Proving the ground-state spin of a dimer of σ-bonded four-orbital ions with 12 electrons as the crystal field varies

The cluster has eight orbitals and 12 electrons, with model parameters in eV:
- ion A: orbitals σ, a, b and c at ε = 0, with σ raised by 0.3; U = 2.5, J = 0.5
- ion B: orbitals σ, a, b and c at ε = −2, with σ raised by 0.3; U = 2.5, J = 0.5
Each atom has Σ εᵢnᵢ + U Σ nᵢ↑nᵢ↓, plus Kanamori's (U − 5J/2)nᵢnⱼ − 2J Sᵢ·Sⱼ + J(c†ᵢ↑c†ᵢ↓cⱼ↓cⱼ↑ + h.c.) for each pair of its orbitals. The hopping −t Σσ (c†ᵢσ cⱼσ + h.c.) has t = 1.4 for A(σ)–B(σ).

Let H(λ) be this Hamiltonian with λ eV added to the levels of A(a) and B(a). E(S) is the finite model's lowest energy with 12 electrons and total spin S. Which spin is lowest at each point of 0 ≤ λ ≤ 3?

Lower bounds are rounded down, intervals where the spin is proved are rounded inwards, and those that contain a crossing outwards. Percentages come from the printed intervals.

Values on a grid prove nothing in between, but each E is a minimum of functions linear in λ, and so is concave. It therefore lies above the chord through any two lower bounds, between their points, and below the straight line ⟨H(λ)⟩ of any one trial state, whose slope is that state's occupation of the raised orbitals. The lower bounds below come from verified Cholesky factorizations (the numbers of multiplets are 336 for S = 0 and 378 for S = 1; 1.1 s in all), and the lines from the lowest state at each point, rounded upwards.

λ | E(0) ≥ | line above E(0) | E(1) ≥ | line above E(1) | other spins ≥
0 | 28.8137 | 28.8138 + 3.7883λ | 28.0966 | 28.0967 + 3.95λ | 28.9133
0.6 | 30.0137 | 28.8138 + 2.0001λ | 29.8944 | 28.0976 + 2.9949λ | 30.1133
0.725 | 30.2637 | 28.8138 + 2.0001λ | 30.2687 | 28.0981 + 2.994λ | 30.3633
0.8 | 30.4137 | 28.8138 + 2.0001λ | 30.4825 | 28.8826 + 2.0001λ | 30.5133
1 | 30.8137 | 28.8138 + 2.0001λ | 30.8825 | 28.8826 + 2.0001λ | 30.9133
1.5 | 31.8137 | 28.8138 + 2.0001λ | 31.8825 | 28.8826 + 2.0001λ | 31.9133
1.7 | 32.2137 | 28.8138 + 2.0001λ | 32.2825 | 28.8826 + 2.0001λ | 32.3133
1.78 | 32.3737 | 28.8138 + 2.0001λ | 32.3750 | 30.4926 + 1.0576λ | 32.4733
2 | 32.8137 | 28.8138 + 2.0001λ | 32.6065 | 30.5104 + 1.0482λ | 32.9133
3 | 33.9684 | 33.7192 + 0.0832λ | 33.6411 | 30.5669 + 1.0248λ | 34.9133

The lines above E(1) from λ = 2 and 3 meet at λ ≈ 2.41453, at a height of 33.0413. The nearest rival chord, under E(0), is at 33.2924 there and clears both ends too, so S = 1 on that whole interval. Between λ = 2 and 1.78, the chord under E(0) minus the line 30.5104 + 1.0482λ above E(1) goes from 0.2069 to −0.002496, which gives S = 1 from 2 down to 1.783. Between λ = 0.725 and 0.6, the chord under E(1) minus the line 28.8138 + 2.0001λ above E(0) goes from 0.0048275 to −0.11946, which gives S = 0 from 0.725 down to 0.72015. The points were chosen one at a time, each near the middle of a long stretch that was still open. Using every interval's chords and the lines from its two ends, they decide this much:

point added | proved | share of the range left open
0 and 3 | S = 1 on (0, 0.32) and (2.53, 3) | 74%
1 | S = 1 on (0, 0.36) and (2.41, 3); S = 0 on (0.92, 1.11) | 62%
2 | S = 1 on (0, 0.36) and (1.79, 3); S = 0 on (0.92, 1.24) | 37%
0.6 | S = 1 on (0, 0.71) and (1.79, 3); S = 0 on (0.86, 1.24) | 23%
1.5 | S = 1 on (0, 0.71) and (1.79, 3); S = 0 on (0.86, 1.62) | 11%
1.7 | S = 1 on (0, 0.71) and (1.79, 3); S = 0 on (0.86, 1.77) | 5.7%
0.8 | S = 1 on (0, 0.719) and (1.783, 3); S = 0 on (0.728, 1.774) | 0.60%
1.78 | S = 1 on (0, 0.7197) and (1.7816, 3); S = 0 on (0.7271, 1.781) | 0.27%
0.725 | S = 1 on (0, 0.71991) and (1.78152, 3); S = 0 on (0.72015, 1.78107) | 0.023%

The triplet and the singlet cross somewhere in 0.71991 ≤ λ ≤ 0.72015. At λ = 0.725 their lines' slopes are 2.994 and 2.0001, so raising λ favours the singlet. The singlet and the triplet cross somewhere in 1.78107 ≤ λ ≤ 1.78152. At λ = 1.78 their lines' slopes are 2.0001 and 1.0576, so raising λ favours the triplet.